Temple and Schur bounds for Fe₄ as a sulfide-bridged chain

Sites 1, 4 are Fe³⁺ (s = 5/2); sites 2, 3 are Fe²⁺ (s = 2). H = Σ J Sᵢ·Sⱼ over 3 bonds (model values, cm⁻¹):
J = 230 on 3–4
J = 220 on 1–2
J = 60 on 2–3
Bound E(S), the lowest energy of total spin S, and find the ground state's spin.

Bounds are rounded outwards (lower ones down, upper ones up), and the squared elements w and the terms of Schur's sum are rounded up. Errors and differences come from the printed numbers.

With S(…) summing spins, H is H₀ = 220 S₁·S₂ + 230 S₃·S₄ plus V = 60 S₂·S₃. If S(1,2) and S(3,4) have spins a and b, H₀ has Kambe's levels ε = 110 a(a+1) + 115 b(b+1) − 3318.75. Also 60 S₂·S₃ ≥ −60×2×(2 + 1) = −360.

By Weyl, a sector's nth level is at least its nth ε − 360; ρ is this bound for n = 2. Its first Kambe state has ⟨H⟩ = η ≥ E, where each bond of V adds J × projection factors × the dot product of the groups it joins. V's squared elements w to other states follow from 6j symbols, and only nonzero ones are listed. Temple gives E ≥ η − Σw/(ρ − η) if η < ρ. The Schur complement gives E ≥ L if L < ρ and Σ w/(ε − 360 − L) ≤ η − L.

S = 0, 5 multiplets: (a, b) = (1/2, 1/2) at ε = −3150, (3/2, 3/2) at −2475, (5/2, 5/2) at −1350, (7/2, 7/2) at 225, …
  η = −3150 + 60×(−4/3)×(−4/3)×(−3/4) = −3230, and ρ = −2835.
  To (3/2, 3/2) at −2475: w = 60²×98/9 = 39200
  Temple: E ≥ −3230 − 39200/395 ≥ −3329.3.
  Schur: L = −3312.2 works, as 39200/477.2 ≤ 82.15 ≤ 82.2.

S = 1, 13 multiplets: (a, b) = (1/2, 1/2) at ε = −3150, (3/2, 1/2) at −2820, (1/2, 3/2) at −2805, (3/2, 3/2) at −2475, …
  η = −3150 + 60×(−4/3)×(−4/3)×(1/4) = −9370/3, between −3123.34 and −3123.33, and ρ = −3180.
  To (3/2, 1/2) at −2820: w = 60²×224/81 < 9956
  To (1/2, 3/2) at −2805: w = 60²×224/81 < 9956
  To (3/2, 3/2) at −2475: w = 60²×490/81 < 21778
  Temple fails, as η ≥ ρ.
  Schur: L = −3312.1 works, as 9956/132.1 + 9956/147.1 + 21778/477.1 ≤ 75.37 + 67.69 + 45.65 = 188.71 ≤ 188.76.

S = 2, 18 multiplets: (a, b) = (3/2, 1/2) at ε = −2820, (1/2, 3/2) at −2805, (3/2, 3/2) at −2475, (5/2, 1/2) at −2270, …
  η = −2820 + 60×(2/15)×(−4/3)×(3/4) = −2828, and ρ = −3165.
  To (1/2, 3/2) at −2805: w = 60²×49/9 = 19600
  To (3/2, 3/2) at −2475: w = 60²×28/225 = 448
  To (5/2, 1/2) at −2270: w = 60²×64/25 = 9216
  To (5/2, 3/2) at −1925: w = 60²×98/25 = 14112
  Temple fails, as η ≥ ρ.
  Schur: L = −3219.6 works, as 19600/54.6 + 448/384.6 + 9216/589.6 + 14112/934.6 ≤ 358.98 + 1.17 + 15.64 + 15.1 = 390.89 ≤ 391.6. Weyl's −3180 is better.

Diagonalization certifies −3279.982 ≤ E(0) ≤ −3279.981. Errors from that upper end, relative to η − E ≈ −3230 + 3279.981 = 49.981, with Schur and Ritz keeping the lowest Kambe states exactly:
  Weyl: ≥ −3510 (460%)
  Temple: ≥ −3329.3 (98.7%)
  1 state: ≥ −3312.2 (64%), ≤ −3230 (100%)
  2 states: ≥ −3280.17 (0.38%), ≤ −3278.99 (2.0%)
  3 states: ≥ −3279.982 (<0.01%), ≤ −3279.978 (<0.01%)
Second-order perturbation theory, −3230 − 39200/675 ≈ −3288.1, is too low by 16% of η − E.

For other spins Weyl gives E(3) ≥ −2835 from (3/2, 3/2), E(4) ≥ −2285 from (5/2, 3/2), E(5) ≥ −1710 from (5/2, 5/2), and no less for the rest. That leaves S = 0 and 1 open. With every sector diagonalized, E(0) ≤ −3279.981 and any other spin has E ≥ −3214.83, so 0 is lowest, by at least 65.151 cm⁻¹.